The 5fφ level of FN¹⁵⁺ at R = 4 bohr

An electron in ℝ³ has H = −½Δ − 9/r_A − 7/r_B in atomic units, with A and B fixed 4 apart. In ξ = (r_A+r_B)/4 and η = (r_B−r_A)/4, 5fφ has axial angular momentum m = 3, one node in ξ and no node in η. We enclose the 5fφ eigenvalue E.

Bounds are rounded outwards (lower ones down, upper ones up). Gaps and percentages come from the printed numbers, unless stated otherwise.

At R = 0 the level is the 5f state of charge 16, at −128/25. At large R, 5fφ becomes A's n = 5 parabolic state with n₁ = 1, n₂ = 0, at −81/50.

With E = −(1/8)p², 2r_Ar_B(H−E) splits into
X = −∂(ξ²−1)∂ + 9/(ξ²−1) + p²(ξ²−1) − 64ξ on ξ > 1 and Y = −∂(1−η²)∂ + 9/(1−η²) + p²(1−η²) − 8η on |η| < 1.
Let α be X's second eigenvalue, and β Y's lowest. Both grow with p, and they cancel at the p of 5fφ. So any p and λ with α ≥ λ ≥ −β prove E ≥ −(1/8)p², and the reverse inequalities prove the reverse.

For a lower bound take p = 4.92 and λ = −30.2, and put ν = 64/2p = 800/123 and x = 9.84(ξ−1). Expand in Laguerre functions, f = x^(3/2) e^(−x/2) Σ cₖLₖ⁽³⁾(x), whose squared norms go as the binomials C(k+3,3). X is the diagonal 19.68(k+2) − ν(ν−1) − 64, plus D†D with D = x d/dx + x/2 − 677/123, minus 44.28/(x+19.68). D†D is a sum of squares that link neighbouring k. The last term is −9/4 plus more squares, since f²x/(x+19.68) is the minimum of (f−d)² + xd²/19.68 over a second series d with coefficients dₖ. Dropping the squares that reach k ≥ 4 can only lower X + 30.2. It leaves a diagonal tail ≥ 46.2 and this form, exact in the proof and rounded here:
−32.49c₀² − 51.24c₁² + 68.71c₂² + 531.0c₃² + (4.004c₀ + 4c₁)² + 4(3.004c₁ + 5c₂)² + 10(2.004c₂ + 6c₃)² + 2.25(c₀ − d₀)² + 9(c₁ − d₁)² + 22.5(c₂ − d₂)² + 45(c₃ − d₃)² + 0.4573(d₀ − d₁)² + 2.287(d₁ − d₂)² + 6.860(d₂ − d₃)².
Gaussian elimination, here and below on the exact form, gives the pivots 2.71 (d₀), −16.1 (c₀), 11.7 (d₁), 18.3 (c₁), 31.0 (d₂), 25.2 (c₂), 49.8 (d₃), 347 (c₃). Each negative one counts an eigenvalue under λ, and with one negative pivot, α ≥ −30.2.

On series Σ (2l+1)uₗPₗ⁽³⁾(η) of associated Legendre functions, Y − 30.2 has the form Σ C(l+3,6)[(2l+1)(l²+l−38.2)uₗ² + 8(l+4)(uₗ−uₗ₊₁)² + 24.2064(l+4)(l+5)(uₗ−uₗ₊₂)²/(2l+3)]. Dropping the squares that reach l ≥ 9 leaves a tail ≥ 51.8 and this symmetric 6×6 band matrix:
l | diagonal | to l+1 | to l+2 | pivot
3 | 23.22 | −56 | −150.6 | 23.2
4 | 466.5 | −448 | −1109 | 331
5 | 4781 | −2016 | −4692 | 1818
6 | 28906 | −6720 | −14911 | 12885
7 | 85962 | −18480 | – | 46047
8 | 298856 | – | – | 246183
With no negative pivot, β ≥ 30.2 and E ≥ −(1/8)(4.92)² ≥ −3.026.

For an upper bound keep every square, but set the coefficients with k ≥ 4 or l ≥ 9 to zero, which can only raise α and β. At p = 4.9, λ = −30.4 and ν = 320/49, X + 30.4 gives
−32.77c₀² − 52.67c₁² + 64.32c₂² + 520.6c₃² + (4.031c₀ + 4c₁)² + 4(3.031c₁ + 5c₂)² + 10(2.031c₂ + 6c₃)² + 20(1.031c₃)² + 2.25(c₀ − d₀)² + 9(c₁ − d₁)² + 22.5(c₂ − d₂)² + 45(c₃ − d₃)² + 0.4592(d₀ − d₁)² + 2.296(d₁ − d₂)² + 6.888(d₂ − d₃)² + 16.07d₃²,
with pivots 2.71 (d₀), −16.1 (c₀), 11.7 (d₁), 17.6 (c₁), 31.0 (d₂), 11.3 (c₂), 65.3 (d₃), −362 (c₃), so α < −30.4. Y − 30.4 gives Σ C(l+3,6)[(2l+1)(l²+l−38.4)uₗ² + 8(l+4)(uₗ−uₗ₊₁)² + 24.01(l+4)(l+5)(uₗ−uₗ₊₂)²/(2l+3)], which is about −22959 at (u₃, u₄, u₅, u₆, u₇, u₈) = (200, 45, 12, 3, 1, 0). So β < 30.4 and E < −3.001.

Keeping N Laguerre and L Legendre terms, and tuning p, gives these bounds on E. The spreads are the distances between the two bounds on α, and on β, at the true p.
N | L | α spread | β spread | lower | upper | gap/(−E) | time
0 | 0 | – | – | −5.61 | none | – | 6 ms
3 | 2 | 0.7 | 22 | −4.48 | −2.92 | 52% | 9 ms
3 | 4 | 0.7 | 5 | −3.33 | −2.99 | 11% | 8 ms
4 | 6 | 0.006 | 0.06 | −3.0119 | −3.0090 | 0.096% | 8 ms
4 | 8 | 0.006 | 0.0003 | −3.00936 | −3.00909 | 0.0090% | 8 ms
5 | 8 | 1×10⁻⁸ | 0.0003 | −3.009191 | −3.009176 | 0.00050% | 7 ms
5 | 10 | 1×10⁻⁸ | 9×10⁻⁷ | −3.009176753 | −3.009176714 | 1.3×10⁻⁶% | 8 ms
The first row, with no squares, solves 12p + 32/p − 1024/p² = 62.25. With long cuts but one whole group of squares omitted, the bound is −4.36 without p²(1−η²) (45% too low), −3.49 without D†D (16% too low), −3.27 without 8(1−η) (8.7% too low) and −3.033 without the differences of the dₖ (0.79% too low).

Uncertified, the eigenfunctions of X and Y for 5fφ have ⟨ξ⟩ = 1.708, ⟨ξ²⟩ = 3.156, ⟨η⟩ = 0.445 and ⟨η²⟩ = 0.283. So ⟨1/r_A⟩ = (1/2)(1.708 + 0.445)/(3.156 − 0.283) = 0.375, ⟨1/r_B⟩ = (1/2)(1.708 − 0.445)/(3.156 − 0.283) = 0.220. Their unrounded values give ⟨−½Δ⟩ = 1.90 and, by the virial theorem, dE/dR = 0.28.

Changing B's charge at R = 4, cuts that reach a gap of 0.01% before rounding give:
Z_B | p | N | L | E
0 | 3.6 | 4 | 8 | [−1.6201, −1.6199]
1.75 | 3.9 | 4 | 8 | [−1.9468, −1.9467]
3.5 | 4.3 | 4 | 8 | [−2.2857, −2.2855]
5.25 | 4.6 | 4 | 8 | [−2.6382, −2.6380]
7 | 4.9 | 5 | 7 | [−3.0094, −3.0091]
8.75 | 5.2 | 5 | 7 | [−3.4287, −3.4286]